Bounds on the magnetization curve of the spin-1/2 Heisenberg antiferromagnet on a 1/6-depleted honeycomb lattice, J = (1, 1, 1, 1)

Spins 1/2 sit on an infinite honeycomb lattice with 1/6 of its sites removed. Its 2D cell has ten sites (A1 to A4, B1, B2, C1 to C4), and A3(1,0) is A3 shifted by (1,0) cells. Each cell's twelve bonds form four symmetry classes:
class 1, J₁ = 1: A1–B1, A2–B1, A3–B2, A4–B2 (making three-site paths)
class 2, J₂ = 1: C1–C2, C3–C4 (making dimers)
class 3, J₃ = 1: A1–A3(1,0), A2–A4(1,1) (making dimers)
class 4, J₄ = 1: A1–C1, A2–C3, A3–C2, A4–C4(0,−1) (making dimers)
H = Σ J Sᵢ·Sⱼ − h Σ Sᶻᵢ counts each bond once, with ħ = 1. Bound the ground-state energy per site e at every h ≥ 0, and the field h* at which all spins become polarized.

Decimal bounds and ranges are rounded outwards (lower ends down, upper ends up). Gaps come from the rounded bounds.

Let c₁, c₂, c₃, c₄ be the mean of ⟨S·S⟩ over each class, and m that of ⟨Sᶻ⟩, which by site letter is m = (2/5)m(A) + (1/5)m(B) + (2/5)m(C). Then e = (2/5)c₁ + (1/5)c₂ + (1/5)c₃ + (2/5)c₄ − hm. A piece with total spin T has Tᶻ ≤ T, so any rising line under its levels, plotted against T, is an operator inequality in Tᶻ. Averaged over the piece's symmetry copies, it holds for these means in any state. S₁, S₂, … are a piece's spins as listed, and a sum of spins shares its letter with its quantum number.

The bond A1–B1 has levels −3/4, 1/4 at T = 0, 1, so c₁ ≥ max[−3/4, m(A) + m(B) − 3/4].
The bond C1–C2 likewise gives c₂ ≥ max[−3/4, 2m(C) − 3/4].
The bond A1–A3(1,0) likewise gives c₃ ≥ max[−3/4, 2m(A) − 3/4].
The bond A1–C1 likewise gives c₄ ≥ max[−3/4, m(A) + m(C) − 3/4].
(a) On the three-arm star {A1, B1, C1, A3(1,0)}, K = S₂+S₃+S₄ and T = S₁+K give S₁·K = (1/2)T(T+1) − (1/2)K(K+1) − 3/8. Its lowest level for each T is −3/4, −5/4, 3/4 at T = 0, 1, 2, and Tᶻ averages to 2m(A) + m(B) + m(C). So
  c₁ + c₃ + c₄ ≥ max[−5/4, 4m(A) + 2m(B) + 2m(C) − 13/4].
(b) On the two-arm star {A1, B1, C1}, K = S₂+S₃ and T = S₁+K give S₁·K = (1/2)T(T+1) − (1/2)K(K+1) − 3/8. Its lowest level for each T is −1, 1/2 at T = 1/2, 3/2, and Tᶻ averages to m(A) + m(B) + m(C). So
  c₁ + c₄ ≥ max[−1, (3/2)m(A) + (3/2)m(B) + (3/2)m(C) − 7/4].
(c) The two-arm star {C1, A1, C2} has the levels of (b), and Tᶻ averages to m(A) + 2m(C). So
  c₂ + c₄ ≥ max[−1, (3/2)m(A) + 3m(C) − 7/4].
(d) The two-arm star {B1, A1, A2} has the levels of (b), and Tᶻ averages to 2m(A) + m(B). So
  2c₁ ≥ max[−1, 3m(A) + (3/2)m(B) − 7/4].

Minimizing e under these, with c₁ ≤ 1/4, c₂ ≤ 1/4, c₃ ≤ 1/4, c₄ ≤ 1/4, |m(A)| ≤ 1/2, |m(B)| ≤ 1/2 and |m(C)| ≤ 1/2, gives a broken line:
h | optimal c₁, c₂, c₃, c₄ | optimal m(A), m(B), m(C) | e ≥
0 to 8/7 | −1/2, −9/16, −5/16, −7/16 | 7/32, 1/32, 3/32 | −11/20 − (21/160)h
8/7 to 2 | −11/60, −29/60, −11/20, −31/60 | 1/10, 7/15, 2/15 | −73/150 − (14/75)h
2 to 12/5 | −1/2, 3/20, −11/20, −1/5 | 1/10, 3/20, 9/20 | −9/25 − (1/4)h
12/5 to 8/3 | −1/2, 1/4, −1/2, −1/8 | 1/8, 1/8, 1/2 | −3/10 − (11/40)h
above 8/3 | 1/4, 1/4, 1/4, 1/4 | 1/2, 1/2, 1/2 | 3/10 − (1/2)h
As e is concave in h, and its slope is at least −1/2, only the corners need proof, each by a positive combination of the inequalities:
  h = 0: e = (1/5)(c₁ + c₃ + c₄) + (1/5)(c₂ + c₄) + (1/5)c₁ ≥ −1/4 − 1/5 − 1/10 = −11/20
  h = 8/7: e = (8/35)(c₁ − m(A) − m(B)) + (1/7)(c₂ − 2m(C)) + (1/35)(c₃ − 2m(A)) + (6/35)(c₄ − m(A) − m(C)) + (6/35)(c₁ + c₃ + c₄) + (2/35)(c₂ + c₄) ≥ −6/35 − 3/28 − 3/140 − 9/70 − 3/14 − 2/35 = −7/10
  h = 2: e = (4/25)(c₁ − m(A) − m(B)) + (1/5)(c₂ − 2m(C)) + (3/25)(c₃ − 2m(A)) + (4/25)(c₄ − m(A) − m(C)) + (2/25)(c₁ + c₃ + c₄) + (2/25)(2c₁ + 2c₄ − 3m(A) − 3m(B) − 3m(C)) ≥ −3/25 − 3/20 − 9/100 − 3/25 − 1/10 − 7/25 = −43/50
  h = 12/5: e = (1/5)(c₂ − 2m(C)) + (1/5)(c₃ − 2m(A)) + (2/25)(c₄ − m(A) − m(C)) + (4/25)(2c₁ + 2c₄ − 3m(A) − 3m(B) − 3m(C)) + (2/25)c₁ ≥ −3/20 − 3/20 − 3/50 − 14/25 − 1/25 = −24/25
  h = 8/3: e = (2/15)(−m(C)) + (2/15)(c₁ − m(A) − m(B)) + (1/5)(c₂ − 2m(C)) + (1/5)(c₃ − 2m(A)) + (2/15)(c₄ − m(A) − m(C)) + (2/15)(2c₁ + 2c₄ − 3m(A) − 3m(B) − 3m(C)) ≥ −1/15 − 1/10 − 3/20 − 3/20 − 1/10 − 7/15 = −31/30

Trial states give upper bounds. In the cone state the spins have azimuth 0° at A1, 0° at A2, 180° at A3, 180° at A4, 180° at B1, 0° at B2, 180° at C1, 0° at C2, 180° at C3, 0° at C4 in every cell, and one polar angle θ. So e ≤ −(3/10) sin²θ + (3/10) cos²θ − (1/2)h cos θ, which is least at cos θ = (5/12)h, up to 1.
State 1 has each class-4 bond at its lowest level with T = Tᶻ = 0, and the other spins up: c₁ = 0, c₂ = 0, c₃ = 0, c₄ = −3/4 and m = 1/10, so e ≤ −3/10 − (1/10)h.
State 2 has each class-3 bond at its lowest level with T = Tᶻ = 0, and the other spins up: c₁ = 0, c₂ = 1/4, c₃ = −3/4, c₄ = 0 and m = 3/10, so e ≤ −1/10 − (3/10)h.
State 3 has all spins up: c₁ = 1/4, c₂ = 1/4, c₃ = 1/4, c₄ = 1/4 and m = 1/2, so e ≤ 3/10 − (1/2)h.

The pieces are added one at a time below. Gaps are relative to 0.300, the size of the trial energy at h = 0. The last column is what the inequalities allow once e is at most the trial energy, before that is rounded.
h | e ≥ from bonds | with (a) | with (b) | with (c) | with (d) | e ≤ | gap | m over its saturated value
0 | −0.900 | −0.700 | −0.600 | −0.600 | −0.550 | −0.300 (state 1) | 83% | ≤ 0.55
0.5 | −0.900 | −0.700 | −0.650 | −0.625 | −0.616 | −0.350 (state 1) | 89% | ≤ 0.64
1 | −0.900 | −0.700 | −0.700 | −0.684 | −0.682 | −0.404 (cone) | 93% | ≤ 0.76
1.5 | −0.900 | −0.775 | −0.775 | −0.767 | −0.767 | −0.550 (state 2) | 72% | ≤ 0.83
2 | −0.900 | −0.900 | −0.860 | −0.860 | −0.860 | −0.716 (cone) | 48% | 0.16 to 0.95
2.5 | −1.050 | −1.050 | −0.990 | −0.990 | −0.988 | −0.950 (state 3) | 13% | 0.36 to 1.00

Above h = 8/3 the lower bound equals the polarized state's energy, so h* ≤ 8/3. The cone is lower than that state up to h = 12/5. Small tilts εu, with u = 6, 6, −6, −6, −4, 4, −3, 3, −3, 3 on A1, A2, A3, A4, B1, B2, C1, C2, C3, C4, do better. As Σ(uᵢ − uⱼ)² is 400, 72, 288 and 324 by class, they change a cell's energy by ε²/2 times hΣSᵢuᵢ² − ΣJSᵢSⱼ(uᵢ − uⱼ)² = 106h − 271, which is negative for h < 271/106. So 2.556 ≤ h* ≤ 2.667.